SU(3) electrons at fillings 1/2, 9/10 and 3/2 of the n = 1 Landau level, near a stronger dielectric

Electrons with three degenerate flavours on the infinite plane are confined to the n = 1 Landau level, with ν particles per flux quantum. Lengths are in magnetic lengths ℓ, and energies in e²/ℓ. A half-space with 9 times the host's permittivity begins at distance 0.8, which gives each unit charge an image −0.8. The pair potential is v(r) = 1/r − 0.8/√(r² + 2.56), with transform v̂(k) = 2π(1 − 0.8 exp(−1.6k))/k. The level's form factor is F = 1 − (1/2)x, with x = k². We bound ε, the least interaction energy per particle less the uniform mean field, over all flavour states, in this projected model.

Bounds are rounded outwards: lower ones and their terms down, and upper ones (the trial states' energies) up. Gaps and percentages come from the printed numbers.

The guiding centres Rⱼ have a structure factor s = ⟨|Σⱼ exp(ik·Rⱼ)|²⟩/N ≥ 0, averaged over angles and without the mean density's peak. Write x = k² and [f] = ∫s f exp(−x/2) dx. A particle has on average aₘ = 2ν − 2(−1)ᵐ + [Lₘ] ≥ 0 partners of relative angular momentum m, with Laguerre's Lₘ(x). Swapping a pair's flavours gives −(−1)ᵐ, so the SU(3) generators' structure factor, also nonnegative, has moments [Lₘ]′ = 16/3 − (4/3)aₘ for even m and −16/3 + (2/3)aₘ for odd m. With U = (1 − (1/2)x)² v̂/(4π), ε = ε₀ + [U]/2, where ε₀ = −½∫U exp(−x/2) dx = −0.31466, rounded down. Since s ≥ 0, any W ≤ U has [W] ≤ [U], and any Y ≥ 0 has [Y] ≥ 0. A certificate is a W whose moment the constraints bound from below. Interval arithmetic proves each inequality for all x > 0.

ν = 1/2.
W = 0.0958L₀ + 0.0934L₂ + 0.0104L₃ = 0.1996 − 0.218x + 0.1246x²/2 − 0.0104x³/6 ≤ U

x | 0.5 | 1 | 2.2 | 4 | 7 | 10.1 | 15
U | 0.2951 | 0.1048 | 0.0031 | 0.2418 | 1.167 | 2.568 | 5.446
W | 0.1060 | 0.0422 | 0.0031 | 0.2135 | 1.132 | 2.567 | 5.097

So [W] = 0.3576 − 0.3992ν + 0.0958a₀ + 0.0934a₂ + 0.0104a₃, and ε ≥ −0.31466 + 0.07900 = −0.23566.

ν = 9/10.
W = (122/1875)L₀ + 0.0656L₂ + 0.0005L₅ = 787/6000 − 0.1337x + 0.0706x²/2 − 0.005x³/6 + 0.0025x⁴/24 − 0.0005x⁵/120 ≤ U
Y = 0.0001L₀ ≥ 0

x | 0.5 | 1 | 2 | 2.1 | 4 | 8.5 | 16.7
U | 0.2951 | 0.1048 | 0 | 0.0008 | 0.2418 | 1.798 | 6.602
W | 0.0730 | 0.0320 | −0.0002 | 0.0002 | 0.1302 | 1.392 | 6.552
Y | 0.0001 | 0.0001 | 0.0001 | 0.0001 | 0.0001 | 0.0001 | 0.0001

So [W] − [Y]′ = 0.2598 − (787/3000)ν + 0.0652a₀ + 0.0656a₂ + 0.0005a₅, and ε ≥ −0.31466 + 0.01185 = −0.30281.

ν = 3/2. No short certificate was found that gains much.

Upper bounds come from Hartree–Fock states with full flavours and one partly filled. Uniform occupation f of a flavour gives its particles fε₀. One crystal with nearly the same aₘ as another is left out.

State | ν = 1/2 | ν = 9/10 | ν = 3/2
uniform occupation | −0.1573 | −0.2831 | −0.2622
stripes | −0.2066 (period 5) | −0.2891 (period 6.2) | −0.2786 (period 5)
triangular Wigner crystal | −0.2004 | −0.2906 (of holes) | −0.2765
triangular crystal of 2-particle bubbles | −0.2082 | – | −0.2791
triangular crystal of 3-particle bubbles | −0.2039 | – | −0.2777

Optimized lower bounds follow, first from the pair constraints up to a given m, and last with one group of them left out.

Constraints | ν = 1/2 | ν = 9/10 | ν = 3/2 | Time
s ≥ 0 alone | −0.3147 | −0.3147 | −0.3147 | –
m ≤ 1 | −0.3147 | −0.3147 | −0.3147 | 0.07 s
m ≤ 3 | −0.2357 | −0.3060 | −0.3147 | 0.07 s
m ≤ 5 | −0.2357 | −0.3025 | −0.3147 | 0.07 s
m ≤ 7 | −0.2357 | −0.3025 | −0.3147 | 0.09 s
m ≤ 11 | −0.2357 | −0.3025 | −0.3147 | 0.1 s
m ≤ 15 | −0.2355 | −0.3025 | −0.3147 | 0.2 s
m ≤ 19 | −0.2355 | −0.3025 | −0.3147 | 0.2 s
m ≤ 18 without aₘ ≥ 0 | −0.3147 | −0.3147 | −0.3147 | –
m ≤ 19 without the flavour channel | −0.2355 | −0.3025 | −0.3147 | –

With gaps relative to the best trial energy:
At ν = 1/2, −0.2355 ≤ ε ≤ −0.2082 (13%); at maximal polarization, the pair constraints of the one partly filled flavour give ε ≥ −0.2347.
At ν = 9/10, −0.3025 ≤ ε ≤ −0.2906 (4.1%); at maximal polarization, the pair constraints of the one partly filled flavour give ε ≥ −0.2909.
At ν = 3/2, −0.3147 ≤ ε ≤ −0.2791 (13%); at maximal polarization, the pair constraints of the one partly filled flavour give ε ≥ −0.2880.

The first amplitudes at the relaxations' optima are uncertified, and 0 means under 0.0005. They're left out for ν = 3/2.

m | 0 | 1 | 2 | 3 | 4 | 5 | 6 | 7
pseudopotential Vₘ | 0.322 | 0.165 | 0.225 | 0.113 | 0.0807 | 0.0645 | 0.0548 | 0.0483
ν = 1/2: aₘ with pair constraints | 0 | 1.31 | 0 | 0 | 0.56 | 5.46 | 0 | 0.74
in the best trial state | 0 | 1.46 | 0 | 1.64 | 0 | 2.28 | 0 | 2.47
ν = 9/10: aₘ with pair constraints | 0 | 3.54 | 0 | 2.24 | 3.18 | 0 | 1.21 | 5.82
in the best trial state | 0 | 3.56 | 0 | 3.56 | 0 | 3.56 | 0 | 3.56